The ground-state spin of Mn₇ as a centred wheel with 6 spokes

All 7 sites are Mn³⁺ (s = 2). H = Σ J Sᵢ·Sⱼ over 12 bonds (model values, cm⁻¹):
J = −8 on 1–7, 2–7, 3–7, 4–7, 5–7, 6–7
J = 6 on 1–2, 1–6, 2–3, 3–4, 4–5, 5–6
Without diagonalizing, which total spin from 0 to 14 has the least energy E(S)? M is the total Sᶻ.

Bounds are rounded outwards (lower ones down, upper ones up) unless marked “about”. Differences and the percentage come from the printed bounds.

Lieb–Mattis fails on the loop 1–2–7–1, with its 1 antiferromagnetic bond. A best collinear state turns 2, 4, 6 down and frustrates 2–7, 4–7, 6–7, for an energy −336 + 2×96 = −144 and |M| = 2.

S(A) sums the spins on the sites A, and a ⊗ b → c gives the sizes of two spins and of their sum. In a coupled state Sᵢ acts as gᵢS(A) (projection theorem), with g = 1 at first. Joining A to B adds the energy K times the product S(A)·S(B), where K = Σ J gᵢgⱼ over the bonds between them:
  Align S(1,3,5) to 6: g = 1/3.
  Align S(2,4,6) to 6: g = 1/3.
  S(1,3,5) with S(2,4,6), 6 ⊗ 6 → 3: product (12 − 42 − 42)/2 = −36, K = 6×6×(1/3)×(1/3) = 4, energy −144; g scales by 1/2 and 1/2.
  S(1…6) with S₇, 3 ⊗ 2 → 5: product (30 − 12 − 6)/2 = 6, K = −6×8×(1/6) = −8, energy −48.
So min E ≤ −144 − 48 = −192, with S = 5. A matrix-product state certifies E(5) ≤ −197.91. Any sector with a lower bound above that is out.

Split H − 36M into solvable pieces, whose minima add up to a lower bound. M′ is a piece's own M:
  6 S₁·S₂ − 18M′ is least at 2 ⊗ 2 → 2: 6×(−3) − 18×2 = −54; likewise S₁·S₆, S₂·S₃, S₃·S₄, S₄·S₅ and S₅·S₆
  −8 S₁·S₇ is least at 2 ⊗ 2 → 4: 8×(−4) = −32; likewise S₂·S₇, S₃·S₇, S₄·S₇, S₅·S₇ and S₆·S₇
The pieces' fields total 2×18 = 36 on 1…6; 0 on 7. The field missing on single spins costs at most 36×2 = 72. The sum is −6×54 − 6×32 − 72 = −588, so at M = S, E(S) ≥ −588 + 36S. That reaches −197.91 at S ≈ 10.84, and excludes S ≥ 11.

A moment bound minimizes ⟨H⟩ requiring only ⟨O†O⟩ ≥ 0 for spin polynomials O of a given degree (at degree 3, scalars and vectors on connected sites), and that S² acts as S(S+1) in the moments used. Optimality adds two facts about a sector's lowest state: ⟨[H, Sᵢ·Sⱼ×Sₖ]⟩ = 0, and ⟨[O, [H, O]]⟩ ≥ 0 for O = Σ c Sᵢ·Sⱼ. Certified bounds on E(S) (costs are for S = 5), with a dash where one wasn't run:
S | multiplets | degree 1 (4 moments, <0.1 s) ≥ | degree 2 (34, <0.1 s) ≥ | + optimality (34, <0.1 s) ≥ | + degree 3 (155, 0.3 s) ≥ | trial ≤
0 | 260 | −156.01 | – | – | – | –
1 | 735 | −193.57 | – | – | – | –
2 | 1085 | −216.01 | −175.44 | – | – | –
3 | 1260 | −233.83 | −187.38 | – | – | –
4 | 1260 | −247.46 | −195.21 | −195.03 | −194.52 | −194.44
5 | 1120 | −257.00 | −198.92 | −198.70 | −198.02 | −197.91
6 | 895 | −262.50 | −198.53 | −198.25 | −197.37 | −197.24
7 | 645 | −263.97 | −194.01 | – | – | –
8 | 420 | −261.42 | −185.39 | – | – | –
9 | 245 | −254.86 | −172.68 | – | – | –
10 | 126 | −244.29 | −155.88 | – | – | –
The spins not listed are already excluded.

Degree 1 removes S = 0 and 1; degree 2 removes S = 2, 3, 4 and 7 to 10; optimality removes none; degree 3 removes S = 6. E(5) is enclosed to 0.11 cm⁻¹ (0.056% of 197.91). So the ground state has S = 5, and not the collinear 2. The lowest level of another spin lies between −197.37 + 197.91 = 0.54 and −197.24 + 198.02 = 0.78 cm⁻¹ higher. In H − hM, no higher spin crosses before h = 0.54 cm⁻¹, about 0.58 T at g = 2 (0.9337 cm⁻¹ per tesla).

Uncertified mean ⟨Sᶻᵢ⟩ at M = S = 5 in the last relaxation (trial state in brackets): 0.50 (0.50) on {1…6}, 2.00 (2.00) on {7}.